13 strictly correlated electrons in a Gaussian dot with a dome-shaped core

In the continuous plane, 13 electrons have a density ρ that is the sum of a part ∝ (1 − r²/4)^(3/2) for r < 2, holding 2, and a part ∝ exp(−r²/25), holding 11. Pairs at distance d repel with w = 1/d. V is the least mean repulsion of any plan, a joint distribution of the 13 positions with density ρ.

Bounds on V are rounded outwards (lower ones down, upper ones up), and percentages come from the printed numbers unless stated otherwise.

A first bound uses only ∫r²ρ = 2·(8/7) + 11·25 = 1941/7. As Σ_{i<j} d² = 13Σ|r_i|² − |Σr_i|², the mean d² of the 78 pairs is at most (1/6)·(1941/7) ≈ 46.2, and since w is falling and convex in d², V is at least 78 times w at that d²: V ≥ 11.4.

Upper bounds. The mean number N(r) within r is 1, 2, … at r = 0.807, 1.22, 1.64, 2.24, 2.82, 3.36, 3.89, 4.44, 5.03, 5.70, 6.53, 7.74. Cut ρ into 2600 thin annuli of equal weight, deal them into 200 equally likely configurations, optimize each one's angles and rotate it at random. Placing electrons at N(r) = t, 1 + t, 2 + t, … for 0 < t < 1 gives V ≤ 16.9161, the zigzag t, 2 − t, 2 + t, 4 − t, 4 + t, … gives 16.8577, and annealing the deal gives 16.8408 (7 s).

Lower bounds. Suppose w ≥ g = u(r) + u(r′) + Σ_{l≤L} K_l(r, r′) cos lθ at all radii and mutual angles θ, where each kernel K_l is positive semidefinite. Summed over all pairs and self-pairs, its term is a sum of squared multipole moments, which average at least those of ρ (zero for l > 0). So V ≥ 12∫ρu + ½∬ρρK₀ − ½Σ∫ρK_l(r, r). A semidefinite program finds g in 20 radial splines, and interval arithmetic checks it everywhere, lowering it slightly where needed. Gaps to the best plan are relative to its repulsion:
L | unknowns | V ≥ | gap | time | g at r = r′ = 3.6
0 | 210 | 12.7452 | 24% | 6 s | 0.139
1 | 420 | 15.6645 | 7.0% | 9 s | 0.195 + 0.078 cos θ
2 | 630 | 16.4967 | 2.0% | 7 s | 0.227 + 0.123 cos θ + 0.035 cos 2θ
3 | 840 | 16.7507 | 0.54% | 7 s | 0.245 + 0.149 cos θ + 0.055 cos 2θ + 0.015 cos 3θ
4 | 1050 | 16.8142 | 0.16% | 7 s | 0.256 + 0.166 cos θ + 0.067 cos 2θ + 0.024 cos 3θ + 0.006 cos 4θ
6 | 1470 | 16.8253 | 0.092% | 13 s | 0.260 + 0.173 cos θ + 0.073 cos 2θ + 0.029 cos 3θ + 0.009 cos 4θ + 0.002 cos 5θ
8 | 1890 | 16.8264 | 0.086% | 15 s | 0.260 + 0.173 cos θ + 0.073 cos 2θ + 0.029 cos 3θ + 0.009 cos 4θ + 0.002 cos 5θ
Terms of g under 0.0005 in size are left out.

So 16.8264 ≤ V ≤ 16.8408. What follows is uncertified. In the best plan, multipole fluctuations account for 4% of the unrounded gap (l = 0), 8% (l = 1), 7% (l = 2), 4% (l = 3), 4% (l = 4) and 2% (l = 5). The rest is any other l, w − g on the plan's pairs, and discretization.

The bound's derivative approximates the Kantorovich potential v = δV/δρ; a trap −v would balance the repulsion. The last three columns are averages over the best plan, for an electron at r and for the count within r:
r | N(r) | ρ | v − v(10) | r² × outward force | distance to nearest neighbour | count's variance
0.35 | 0.20 | 0.52 | 3.40 | 0.04 | 1.5 | 0.2
0.61 | 0.60 | 0.48 | 3.29 | 0.19 | 1.5 | 0.2
1.2 | 1.96 | 0.34 | 2.92 | 0.97 | 1.6 | 0.4
1.8 | 3.31 | 0.16 | 2.51 | 2.15 | 1.7 | 0.3
2.6 | 4.61 | 0.11 | 2.03 | 3.68 | 2.2 | 0.2
3.3 | 5.88 | 0.091 | 1.68 | 5.09 | 2.5 | 0.5
4 | 7.20 | 0.074 | 1.38 | 6.41 | 3.0 | 0.2
4.7 | 8.45 | 0.058 | 1.12 | 7.67 | 3.4 | 0.2
5.5 | 9.72 | 0.042 | 0.865 | 8.98 | 3.9 | 0.4
6.6 | 11.07 | 0.025 | 0.573 | 10.15 | 4.4 | 0.1
8.5 | 12.39 | 0.0078 | 0.205 | 11.33 | 5.6 | 0.2
10 | 12.80 | 0.0026 | 0 | 11.77 | 6.8 | 0.2

How closely the rounded series for g follow w at r = r′ = 3.6 (rounded and not yet lowered, they can slightly exceed it):
θ | w | L = 1 | L = 2 | L = 4 | L = 8
15° | 1.064 | 0.270 | 0.376 | 0.494 | 0.516
30° | 0.537 | 0.263 | 0.351 | 0.430 | 0.440
45° | 0.363 | 0.250 | 0.314 | 0.350 | 0.351
60° | 0.278 | 0.234 | 0.271 | 0.279 | 0.278
75° | 0.228 | 0.215 | 0.229 | 0.227 | 0.227
90° | 0.196 | 0.195 | 0.192 | 0.195 | 0.196
105° | 0.175 | 0.175 | 0.165 | 0.175 | 0.175
120° | 0.160 | 0.156 | 0.148 | 0.161 | 0.161
150° | 0.144 | 0.127 | 0.138 | 0.143 | 0.144
180° | 0.139 | 0.117 | 0.139 | 0.139 | 0.138

Each program's dual is a relaxed pair distribution. In any plan 13 + 2⟨Σ_{i<j} cos lθ⟩ is a mean square, but these distributions need to keep it nonnegative only for l ≤ L:
l | L = 1 | L = 2 | L = 4 | L = 8 | plan
1 | 0.1 | 0.3 | 0.1 | 0.05 | 0.04
2 | −134 | 0.4 | 1.7 | 1.7 | 2.2
3 | 46 | −115 | 0.4 | 0.9 | 0.5
4 | 141 | 59 | 11 | 10 | 15
5 | −36 | 19 | −37 | 4 | 1.5
6 | −89 | 107 | 75 | 19 | 10